Closed-form bounds for a 16-site piece of the square lattice in the Hubbard model

The sites, with one orbital each, lie on a square grid:

 1   2   3
 4   5   6   7
         8   9  10
            11  12  13
            14  15  16

The 21 nearest-neighbour bonds are 1–2–3, 4–5–6–7, 8–9–10, 11–12–13, 14–15–16, 1–4, 2–5, 3–6, 6–8, 7–9, 9–11, 10–12, 11–14, 12–15 and 13–16. The Hamiltonian is H = −t Σ hᵢⱼ + U Σ nᵢ↑nᵢ↓, where hᵢⱼ = Σσ (c†ᵢσ cⱼσ + h.c.) hops along a bond. Here t = 1 and U = 12, so energies are in units of t.

We bracket E₀, the lowest energy of this finite lattice model with 16 electrons, from the bond graph and its spectrum. Working figures are rounded, while bounds come from interval arithmetic.

Bounds are rounded outwards (lower ones down, upper ones up), and working figures to the nearest. Gaps and percentages come from the printed bounds, and a percentage after “at least” is rounded down.

The graph is bipartite, with the nine sites 1, 3, 5, 7, 8, 10, 11, 13 and 15 on one sublattice and seven on the other, so by Lieb's theorem the ground state has spin 1. Its adjacency matrix A has two zero eigenvalues, and the others are ±x, where y = x² solves y⁷ − 21y⁶ + 159y⁵ − 533y⁴ + 808y³ − 540y² + 138y − 8 = 0. So x = 2.8350, 2.5422, 1.9193, 1.2131, 0.9200, 0.6463 and 0.2835. Dropping the repulsion gives E₀ ≥ −2Σx ≥ −20.719.

Langer and Mattis's bound splits H − 48 by spin, into two copies of Tσ + 3Σsᵢ(nᵢσ − ½), where Tσ is one spin's hopping and sᵢ = 2nᵢ,−σ − 1 = ±1 is conserved. With s the diagonal matrix of those signs, each is at least −½tr√(A² + 9 − 3(As + sA)). Changing sign on one sublattice reverses only the last term, so by concavity it can be dropped:
E₀ ≥ 48 − tr√(A² + 9) ≈ 48 − 2(4.1276 + 3.9323 + 3.5614 + 3.2360 + 3.1379 + 3.0688 + 3.0134) − 2×3 = −6.1548, and the certified bound is E₀ ≥ −6.155.

Counting closed walks avoids the eigenvalues. From tr A² = 42, Jensen's inequality gives E₀ ≥ 48 − 16√(21/8 + 9) ≥ −6.553. The graph has 21 bonds, 39 two-bond paths, 66 three-bond paths, 16 three-armed stars, six 4-cycles, 22 tailed 4-cycles and three 6-cycles, so tr A⁴ = 2×21 + 4×39 + 8×6 = 246 and tr A⁶ = 2×21 + 12×39 + 6×66 + 12×16 + 48×6 + 12×22 + 12×3 = 1686. The Gauss rule with these moments of y = x² has nodes at the roots of 181y² − 1387y + 858, 0.6787 and 6.9843, with weights 11.0614 and 4.9386. It can only overestimate √(y + 9), whose fourth derivative is negative, so E₀ ≥ −6.158, which recovers 99% of the 0.398 that Jensen lost.

For upper bounds, let the two spins fill the negative levels of −A with opposite staggered potentials ±Δ. At Δ = 5.8, with ω = √(x² + Δ²), each eigenvalue ±x contributes −x²/ω to the hopping energy and Δ/ω to the total staggered moment.

x | eigenvalues | ω | x²/ω | Δ/ω
2.8350 | 2 | 6.4558 | 1.2450 | 0.8984
2.5422 | 2 | 6.3327 | 1.0205 | 0.9159
1.9193 | 2 | 6.1093 | 0.6030 | 0.9494
1.2131 | 2 | 5.9255 | 0.2484 | 0.9788
0.9200 | 2 | 5.8725 | 0.1441 | 0.9877
0.6463 | 2 | 5.8359 | 0.0716 | 0.9938
0.2835 | 2 | 5.8069 | 0.0138 | 0.9988
0.0000 | 2 | 5.8000 | 0.0000 | 1.0000

The hopping energy is −6.6928, and the moment per site is m = 0.96535. Each site's double occupancy is (1 − mᵢ²)/4, and uneven moments only lower the total, so this spin-density wave's repulsion is at most 48(1 − m²) ≈ 3.2688, and E₀ ≤ −3.424. A self-consistent unrestricted determinant reaches −3.428, with |n↑ − n↓| = 0.97 (1, 3, 4, 7, 8, 10, 13, 14, 16), 0.96 (2, 5, 11, 15) and 0.95 (6, 9, 12) on the sites in brackets.

A product of singlets puts the two-electron ground state on 2–3, 4–5, 6–8, 9–10, 11–14, 12–15 and 13–16 (6 − √40 = −0.32456 each), and leaves one electron on each of sites 1 and 7. The other 14 bonds average to zero, so E₀ ≤ −2.271.

With the unrestricted determinant, −6.155 ≤ E₀ ≤ −3.428, a gap of 80% of that state's binding energy from separate sites. A matrix-product state of bond dimension 200 reaches −4.272, so at least 30% of that gap is on the upper side. Redoing the closed-form constructions at other U gives:

U | E₀ ≥ | ≤ spin-density wave | ≤ product of singlets | gap to the best of these
0.5 | −19.095 | −18.760 | −12.358 | 1.8%
1 | −17.698 | −16.842 | −10.930 | 5.1%
2 | −15.409 | −13.408 | −8.652 | 15%
4 | −12.127 | −8.891 | −5.798 | 36%
8 | −8.278 | −5.003 | −3.304 | 65%
16 | −4.851 | −2.592 | −1.723 | 87%